Bounds on He₄H⁷⁺ (line, R = 1.25 bohr) carried over from other molecules

Two electrons move in the continuum around fixed nuclei: He(1), He(2), He(3), H and He(4) lie on a line in that order, with spacing R, where R = 1.25. In atomic units Ĥ = h₁ + h₂ + 1/r₁₂, with h = −∇²/2 − 2/r_He(1) − 2/r_He(2) − 2/r_He(3) − 1/r_H − 2/r_He(4). Energies omit the nuclear repulsion, 2·2/1.25 + 2·4/1.25 + 2/2.5 + 2·4/2.5 + 2/3.75 + 4/3.75 + 4/5 = 16. The point group is C∞v, of whose rotations about the z axis only multiples of 45° are used to sort the states. How well do certified results for other charges and sizes bound the energy E of its lowest singlet and triplet, with no new integral?

Bounds are rounded outwards (lower ones down, upper ones up), with L/κ and its weighted sum rounded down and the cost of missing charge up. Percentages come from the printed numbers.

Let another molecule have the certified lower bound L, and fit on some of these centres when enlarged κ times. Scaling gives κT − ΣZ/r + 1/r₁₂ ≥ L/κ with its charges Z, where T is the kinetic energy. From a library of solved molecules of comparable charge and size, a linear program picks some, with weights w that use no more repulsion than Ĥ has (Σw ≤ 1), and leave a share t = 1 − Σwκ ≥ 0 of T. If charges totalling z are missing once w is rounded down, they and tT are bounded like a hydrogenic atom, which costs z²/t for singlets and 5z²/(8t) for triplets. Then E is at least Σ wL/κ less that cost. Each row names a molecule, its charges and the centres that it is put on, and κ is the first two centres' distance here over that in the molecule (rounded up if irrational).

singlets of diatomics | L | κ | Z at He(1) | Z at He(2) | Z at He(3) | Z at H | Z at He(4) | L/κ | w
Li₂⁴⁺ (3, 3) on He(1), He(2) | −11.539 | 1.25/2 = 0.625 | 3 | 3 | 0 | 0 | 0 | −18.463 | 17/42
Li₂⁴⁺ (3, 3) on H, He(4) | −11.539 | 1.25/2 = 0.625 | 0 | 0 | 0 | 3 | 3 | −18.463 | 1/6
C₂¹⁰⁺ (6, 6) on He(1), He(2) | −44.857 | 1.25/1.25 = 1 | 6 | 6 | 0 | 0 | 0 | −44.857 | 1/21
N₂¹²⁺ (7, 7) on He(1), He(3) | −57.682 | 2.5/1.5 = 5/3 | 7 | 0 | 7 | 0 | 0 | −34.610 | 1/14
N₂¹²⁺ (7, 7) on He(2), H | −57.682 | 2.5/1.5 = 5/3 | 0 | 7 | 0 | 7 | 0 | −34.610 | 1/14
N₂¹²⁺ (7, 7) on He(3), He(4) | −57.682 | 2.5/1.5 = 5/3 | 0 | 0 | 7 | 0 | 7 | −34.610 | 3/14
weighted sum |  | 1 | 2 | 2 | 2 | 1 | 2 | −25.0471 | 41/42

No charge is missing, so E ≥ −25.0471.

singlets of up to four centres | L | κ | Z at He(1) | Z at He(2) | Z at He(3) | Z at H | Z at He(4) | L/κ | w
He₃⁴⁺ (2, 2, 2) on He(1), He(2), He(3) | −7.305 | 1.25/2 = 0.625 | 2 | 2 | 2 | 0 | 0 | −11.688 | 0.193
Li₃⁷⁺ (3, 3, 3) on He(1), He(2), He(3) | −15.872 | 1.25/1.5 = 5/6 | 3 | 3 | 3 | 0 | 0 | −19.047 | 0.013
B₃¹³⁺ (5, 5, 5) on He(1), He(3), He(4) | −42.865 | 2.5/1 = 2.5 | 5 | 0 | 5 | 0 | 5 | −17.146 | 0.133
Li₃He⁹⁺ (3, 3, 2, 3) on He(1), He(2), H, He(4) | −18.365 | 1.25/1 = 1.25 | 3 | 3 | 0 | 2 | 3 | −14.692 | 0.222
He₃H⁵⁺ (2, 2, 1, 2) on He(2), He(3), H, He(4) | −6.536 | 1.25/2.5 = 0.5 | 0 | 2 | 2 | 1 | 2 | −13.072 | 0.287
He₄⁶⁺ (2, 2, 2, 2) on He(1), He(2), He(3), H | −8.660 | 1.25/2 = 0.625 | 2 | 2 | 2 | 2 | 0 | −13.856 | 0.118
Li₃H⁸⁺ (3, 3, 1, 3) on He(2), He(3), H, He(4) | −19.034 | 1.25/1 = 1.25 | 0 | 3 | 3 | 1 | 3 | −15.228 | 0.03
weighted sum |  | 23909/24000 | 1.992 | 1.991 | 1.99 | 0.997 | 1.995 | −13.8890 | 0.996

With z = 0.008 + 0.009 + 0.01 + 0.003 + 0.005 and t = 91/24000, E ≥ −13.8890 − 0.3231 = −14.2121.

singlets of up to five centres | L | κ | Z at He(1) | Z at He(2) | Z at He(3) | Z at H | Z at He(4) | L/κ | w
B₃¹³⁺ (5, 5, 5) on He(1), He(2), He(3) | −57.240 | 1.25/0.6 = 25/12 | 5 | 5 | 5 | 0 | 0 | −27.476 | 1/18
B₃¹³⁺ (5, 5, 5) on He(1), He(2), He(3) | −42.865 | 1.25/1 = 1.25 | 5 | 5 | 5 | 0 | 0 | −34.292 | 0.01
B₃¹³⁺ (5, 5, 5) on He(1), He(3), He(4) | −42.865 | 2.5/1 = 2.5 | 5 | 0 | 5 | 0 | 5 | −17.146 | 2/45
He₃H₂⁶⁺ (2, 1, 2, 1, 2) on He(1), He(2), He(3), H, He(4) | −8.472 | 1.25/1.5 = 5/6 | 2 | 1 | 2 | 1 | 2 | −10.167 | 1/9
He₃H₂⁶⁺ (2, 1, 2, 2, 1) on He(4), H, He(3), He(2), He(1) | −9.419 | 1.25/1.5 = 5/6 | 1 | 2 | 2 | 1 | 2 | −11.303 | 1/3
He₃H₂⁶⁺ (2, 2, 1, 1, 2) on He(1), He(2), He(3), H, He(4) | −8.770 | 1.25/1.5 = 5/6 | 2 | 2 | 1 | 1 | 2 | −10.524 | 1/3
He₅⁸⁺ (2, 2, 2, 2, 2) on He(1), He(2), He(3), H, He(4) | −13.269 | 1.25/1.25 = 1 | 2 | 2 | 2 | 2 | 2 | −13.269 | 1/9
weighted sum |  | 719/720 | 359/180 | 359/180 | 359/180 | 1 | 2 | −12.5111 | 899/900

With z = 1/180 + 1/180 + 1/180 and t = 1/720, E ≥ −12.5111 − 0.2000 = −12.7111. From above, the library's best singlet trial function for this shape, that of He₃H₂⁶⁺ (2, 2, 2, 1, 1) on He(1), He(2), He(3), H, He(4), with κ = 5/6, has T ≤ 3.600, 1/r₁₂ ≤ 0.750 and Σ1/r ≥ 1.351 at He(1), 2.748 at He(2), 2.329 at He(3), 0.891 at H and 0.516 at He(4), so E ≤ 3.600/(5/6)² + (0.750 − 2·1.351 − 2·2.748 − 2·2.329 − 0.891 − 2·0.516)/(5/6) ≤ −11.650.

triplets of diatomics | L | κ | Z at He(1) | Z at He(2) | Z at He(3) | Z at H | Z at He(4) | L/κ | w
Li₂⁴⁺ (3, 3) on He(1), He(2) | −11.508 | 1.25/2 = 0.625 | 3 | 3 | 0 | 0 | 0 | −18.413 | 0.477
Li₂⁴⁺ (3, 3) on H, He(4) | −11.508 | 1.25/2 = 0.625 | 0 | 0 | 0 | 3 | 3 | −18.413 | 0.011
BeLi⁵⁺ (4, 3) on He(4), H | −15.518 | 1.25/2 = 0.625 | 0 | 0 | 0 | 3 | 4 | −24.829 | 0.133
N₂¹²⁺ (7, 7) on He(1), He(3) | −57.681 | 2.5/1.5 = 5/3 | 7 | 0 | 7 | 0 | 0 | −34.609 | 0.08
N₂¹²⁺ (7, 7) on He(2), H | −57.681 | 2.5/1.5 = 5/3 | 0 | 7 | 0 | 7 | 0 | −34.609 | 0.08
N₂¹²⁺ (7, 7) on He(3), He(4) | −57.681 | 2.5/1.5 = 5/3 | 0 | 0 | 7 | 0 | 7 | −34.609 | 0.204
weighted sum |  | 191/192 | 1.991 | 1.991 | 1.988 | 0.992 | 1.993 | −24.8855 | 0.985

With z = 0.009 + 0.009 + 0.012 + 0.008 + 0.007 and t = 1/192, E ≥ −24.8855 − 0.2430 = −25.1285.

triplets of up to four centres | L | κ | Z at He(1) | Z at He(2) | Z at He(3) | Z at H | Z at He(4) | L/κ | w
He₃⁴⁺ (2, 2, 2) on He(1), He(2), He(3) | −7.153 | 1.25/2 = 0.625 | 2 | 2 | 2 | 0 | 0 | −11.445 | 0.082
Li₃⁷⁺ (3, 3, 3) on He(1), He(2), He(3) | −15.531 | 1.25/1.5 = 5/6 | 3 | 3 | 3 | 0 | 0 | −18.638 | 0.013
B₃¹³⁺ (5, 5, 5) on He(1), He(3), He(4) | −41.816 | 2.5/1 = 2.5 | 5 | 0 | 5 | 0 | 5 | −16.727 | 0.133
Li₃H⁸⁺ (3, 3, 1, 3) on He(1), He(2), H, He(4) | −16.507 | 1.25/1 = 1.25 | 3 | 3 | 0 | 1 | 3 | −13.206 | 0.222
He₃H⁵⁺ (2, 2, 1, 2) on He(2), He(3), H, He(4) | −6.503 | 1.25/2.5 = 0.5 | 0 | 2 | 2 | 1 | 2 | −13.006 | 0.287
He₄⁶⁺ (2, 2, 2, 2) on He(1), He(2), He(3), H | −8.578 | 1.25/2 = 0.625 | 2 | 2 | 2 | 2 | 0 | −13.725 | 0.229
Li₃H⁸⁺ (3, 3, 1, 3) on He(2), He(3), H, He(4) | −17.992 | 1.25/1 = 1.25 | 0 | 3 | 3 | 1 | 3 | −14.394 | 0.03
weighted sum |  | 23909/24000 | 1.992 | 1.991 | 1.99 | 0.997 | 1.995 | −13.6448 | 0.996

With z = 0.008 + 0.009 + 0.01 + 0.003 + 0.005 and t = 91/24000, E ≥ −13.6448 − 0.2020 = −13.8468.

triplets of up to five centres | L | κ | Z at He(1) | Z at He(2) | Z at He(3) | Z at H | Z at He(4) | L/κ | w
B₃¹³⁺ (5, 5, 5) on He(1), He(2), He(3) | −53.552 | 1.25/0.6 = 25/12 | 5 | 5 | 5 | 0 | 0 | −25.705 | 1/18
B₃¹³⁺ (5, 5, 5) on He(1), He(2), He(3) | −41.816 | 1.25/1 = 1.25 | 5 | 5 | 5 | 0 | 0 | −33.453 | 0.01
B₃¹³⁺ (5, 5, 5) on He(1), He(3), He(4) | −41.816 | 2.5/1 = 2.5 | 5 | 0 | 5 | 0 | 5 | −16.727 | 2/45
He₃H₂⁶⁺ (2, 1, 2, 1, 2) on He(1), He(2), He(3), H, He(4) | −8.359 | 1.25/1.5 = 5/6 | 2 | 1 | 2 | 1 | 2 | −10.031 | 1/9
He₃H₂⁶⁺ (2, 1, 2, 2, 1) on He(4), H, He(3), He(2), He(1) | −9.059 | 1.25/1.5 = 5/6 | 1 | 2 | 2 | 1 | 2 | −10.871 | 1/3
He₃H₂⁶⁺ (2, 2, 1, 1, 2) on He(1), He(2), He(3), H, He(4) | −8.541 | 1.25/1.5 = 5/6 | 2 | 2 | 1 | 1 | 2 | −10.250 | 1/3
He₅⁸⁺ (2, 2, 2, 2, 2) on He(1), He(2), He(3), H, He(4) | −13.024 | 1.25/1.25 = 1 | 2 | 2 | 2 | 2 | 2 | −13.024 | 1/9
weighted sum |  | 719/720 | 359/180 | 359/180 | 359/180 | 1 | 2 | −12.1081 | 899/900

With z = 1/180 + 1/180 + 1/180 and t = 1/720, E ≥ −12.1081 − 0.1250 = −12.2331. From above, the library's best triplet trial function for this shape, that of He₃H₂⁶⁺ (2, 2, 2, 1, 1) on He(1), He(2), He(3), H, He(4), with κ = 5/6, has T ≤ 4.160, 1/r₁₂ ≤ 0.515 and Σ1/r ≥ 1.577 at He(1), 2.347 at He(2), 2.477 at He(3), 0.954 at H and 0.530 at He(4), so E ≤ 4.160/(5/6)² + (0.515 − 2·1.577 − 2·2.347 − 2·2.477 − 0.954 − 2·0.530)/(5/6) ≤ −11.170.

Solving this system directly shows the losses. In brackets is each bound's distance from the direct upper bound, relative to the ionization energy (the ion's ground energy, from a separate trial function, less this level's upper bound: −6.387 + 11.785 = 5.398 for ¹Σ⁺, −6.387 + 11.336 = 4.949 for ³Σ⁺):

spin | direct enclosure | direct, without electron repulsion | carried lower bounds | carried upper bound
singlet | [−11.786702, −11.785816] | −12.780 (18%) | −25.0471 (246%), −14.2121 (45%), −12.7111 (17%) | −11.650 (2.5%)
triplet | [−11.33820, −11.33682] | −11.937 (12%) | −25.1285 (279%), −13.8468 (51%), −12.2331 (18%) | −11.170 (3.4%)